Two electrons and a fixed charge of 1.5: finding a lower bound with a short, complete proof

Electrons 1 and 2 move around a fixed nucleus of charge 1.5. Their distances from it are a and b, and from each other u, and ∇ acts on the coordinates of both. E is the ground-state energy. In atomic units
  H = −∇²/2 + V, with V = −3/(2a) − 3/(2b) + 1/u.
A large variational calculation gives a computed E, which guides the searches but is not used in the proofs. The task is to prove a lower bound without a basis set, and to find an upper bound.

Use Hylleraas's coordinates s = a + b, t = a − b and u. Let p = ab, and let c = (a² + b² − u²)/(2ab) be the cosine of the angle at the nucleus. So V = 1/u − 3s/(2p), and the configurations are |t| ≤ u ≤ s. The lowest state is unique and has no nodes, so it is a function of s, t and u that is even in t. With Δ = ∇²,
  |∇s|² = 2, |∇t|² = 2, |∇u|² = 2, ∇s·∇t = 0, ∇s·∇u = s(1 − c)/u, ∇t·∇u = t(1 + c)/u, Δs = 2s/p, Δt = −2t/p, Δu = 4/u.

The local energy of φ = exp(−S) is
  W = Hφ/φ = V + ΔS/2 − |∇S|²/2.
For any state ψ of this form, integration by parts gives ⟨ψ|H − W|ψ⟩ = ∫|∇ψ − ψ∇φ/φ|²/2 ≥ 0, so E ≥ inf W (Barta's inequality). Here S must be finite inside the region. It may have cusps, but no kink across a surface, which would add a delta function to W. To be checked by hand, the proof must be short, so allow at most 30 terms in the numerator of W minus a constant, as one fraction in s, t and u. Limits are for ε → 0⁺. Proved bounds are rounded outwards.

A beam search adds simple terms to S one at a time, within that limit, with constants sized from the variational calculation. At each step it keeps up to three forms of S, judged by their gap to the computed E and the length of the numerator, and in all it tries about 80. The steps below retrace the winning form, and show in hindsight that all but the last fall short of the final bound. Each new term is compared with others that are picked afterwards, from those that do clearly worse, or from the best few of those that are too long for the search.

Start with S = αs, for which
  W = 1/u − α² + (2α − 3)s/(2p).
A search over simple configurations finds a few that bound inf W from above.
  At s = 1 + ε, t = 1, u = 1 (electron 2 at the nucleus, in line on the same side of the nucleus), εW tends to C₁ = 2α − 3, which must not be negative.
  At s = 2/ε, t = 0, u = 1/ε (both far away, 60° apart as seen from the nucleus), W tends to W₁ = −α².
So inf W ≤ W₁ + 3C₁/2 = −α² + 3α − 9/2 = −9/4 − (2α − 3)²/4. Whatever the coefficients, that is at most −2.25.

Some candidates for a term βf, with all the coefficients optimized (computed):
  f | terms in the numerator | best β | inf W
  t²u/s² | 17 | −0.041 | −2.07
  t²/(5 + s²) | 35 | no gain (meaning under about 1% of what is left to gain)
  t²/(1 + s)² | 34 | no gain
  t²/u | 11 | −0.10 | −2.00
Another candidate within the limit, ln(3 + a) + ln(3 + b), does better at this step. But the winning form has f = t²/u, for which Δf = −4t²(1 + c)/u³ + 4/u − 4t²/(up), so that S = αs + βt²/u and
  W = −2βt²(1 + c)/u³ + (2β + 1)/u − α² + αβst²(1 − c)/u³ + (2α − 3)s/(2p) + 2β²t⁴(1 + c)/u⁴ − β²t⁴/u⁴ − 2βt²/(up) − 4β²t²/u².
A search over simple configurations finds a few that bound inf W from above.
  At s = ε, t = 0, u = ε (both at the nucleus, in line on opposite sides of the nucleus), εW tends to C₁ = 4α + 2β − 5, which must not be negative.
  At s = 1/ε + 1, t = 1/ε, u = 1/ε + 1 (electron 1 far away, in line on opposite sides of the nucleus), W tends to W₁ = −α² + 2αβ − 5β² + 2α − 4β − 3.
So inf W ≤ W₁ + C₁/4 = −α² + 2αβ − 5β² + 3α − 7β/2 − 17/4 = −127/64 − (2α − 2β − 3)²/4 − (16β + 1)²/64. Whatever the coefficients, that is at most −1.98.

Some candidates for a term γf, with all the coefficients optimized (computed):
  f | terms in the numerator | best γ | inf W
  u | 13 | −0.083 | −1.81
  s²/(5 + s) | 47 | −0.33 | −1.87
  ln(3 + s) | 29 | 0.86 | −1.87
  s² | 17 | no gain
The winning form has f = u, for which Δf = 4/u, so that S = αs + βt²/u + γu.
The optimum has α ≈ 1.33, β ≈ −0.0833 and γ ≈ −0.0833. To leave room to round the coefficients, aim for E ≥ −1.84.

Round the coefficients to fractions one at a time, optimizing the rest again. Repeat with larger denominators, and keep the shortest proof found. With S = 4s/3 − t²/(12u) − u/12,
  ∂S/∂s = 4/3
  ∂S/∂t = −t/(6u)
  ∂S/∂u = t²/(12u²) − 1/12
  ΔS = t²(1 + c)/(3u³) − 2/(3u) + 8s/(3p) + t²/(3up)
Multiply W + 1.84 by D = 3600u⁴(s² − t²), which is positive, one part at a time:
  D(V + 1.84) = 3600s²u³ − 21600su⁴ − 3600t²u³ + 6624s²u⁴ − 6624t²u⁴
  DΔS/2 = 1200s²t²u − 1200s²u³ + 19200su⁴ + 2400t²u³
  D|∇S|²/2 = 6400u⁴(s² − t²) − 800su(u² − t²)² + 100t²u²(s² − t²) + 100t²(s² − u²)(u² − t²) + 25(s² − t²)(u² − t²)²
    = −75s²t⁴ + 150s²t²u² + 6425s²u⁴ − 800st⁴u + 1600st²u³ − 800su⁵ − 25t⁶ + 50t⁴u² − 6525t²u⁴
  N = D(W + 1.84) = 1200s²t²u + 2400s²u³ − 2400su⁴ − 1200t²u³ + 75s²t⁴ − 150s²t²u² + 199s²u⁴ + 800st⁴u − 1600st²u³ + 800su⁵ + 25t⁶ − 50t⁴u² − 99t²u⁴
Take out squares, and factors that can't be negative in any configuration:
  N = 2400su³(s − u) + 25(3s² + 32su + t²)(u² − t²)² + 1200t²u(s² − u²) + 124u⁴(s² − t²)
In the final forms, every term is a product of squares and of factors that are nonnegative in the allowed ranges, so W ≥ −1.84 everywhere, and E ≥ −1.84.

For an upper bound, try ψ = P exp(−S), with S = αs and P a polynomial. With the parameters optimized (computed), a constant polynomial gives −1.410.
For one more term in it, nine candidates are tried. The best, and a few of those that do clearly worse, would give:
  u: −1.451
  su: −1.448
  s²: −1.410
  t²u: −1.435
Keep u.

Take S = 4s/3 and P = 2 + u. By the variational principle E ≤ ⟨WP² + |∇P|²/2⟩/⟨P²⟩, where ⟨X⟩ is the mean of X with weight exp(−2S). Here
  W = V + ΔS/2 − |∇S|²/2 = 1/u − 16/9 − s/(6p)
  P² = 4 + 4u + u²
  |∇P|²/2 = 1
The volume element is proportional to u(s² − t²), with t from 0 to u, u from 0 to s and s from 0 to ∞. Every integral is then a sum of ∫sˡtᵐuⁿ exp(−ks) = (l + m + n + 2)!/((m + 1)(m + n + 2)kˡ⁺ᵐ⁺ⁿ⁺³). This gives ⟨1/u⟩ = 5/6, ⟨s/p⟩ = 8/3, ⟨su/p⟩ = 15/4, ⟨u⟩ = 105/64, ⟨su²/p⟩ = 27/4 and ⟨u²⟩ = 27/8.
With the exact means, ⟨P²⟩ = 223/16 and ⟨WP² + |∇P|²/2⟩ ≈ −20.207, which proves E ≤ −1.449.

Together, −1.84 ≤ E ≤ −1.449, a window of 0.391. The continuum starts at −1.125, so the state is bound.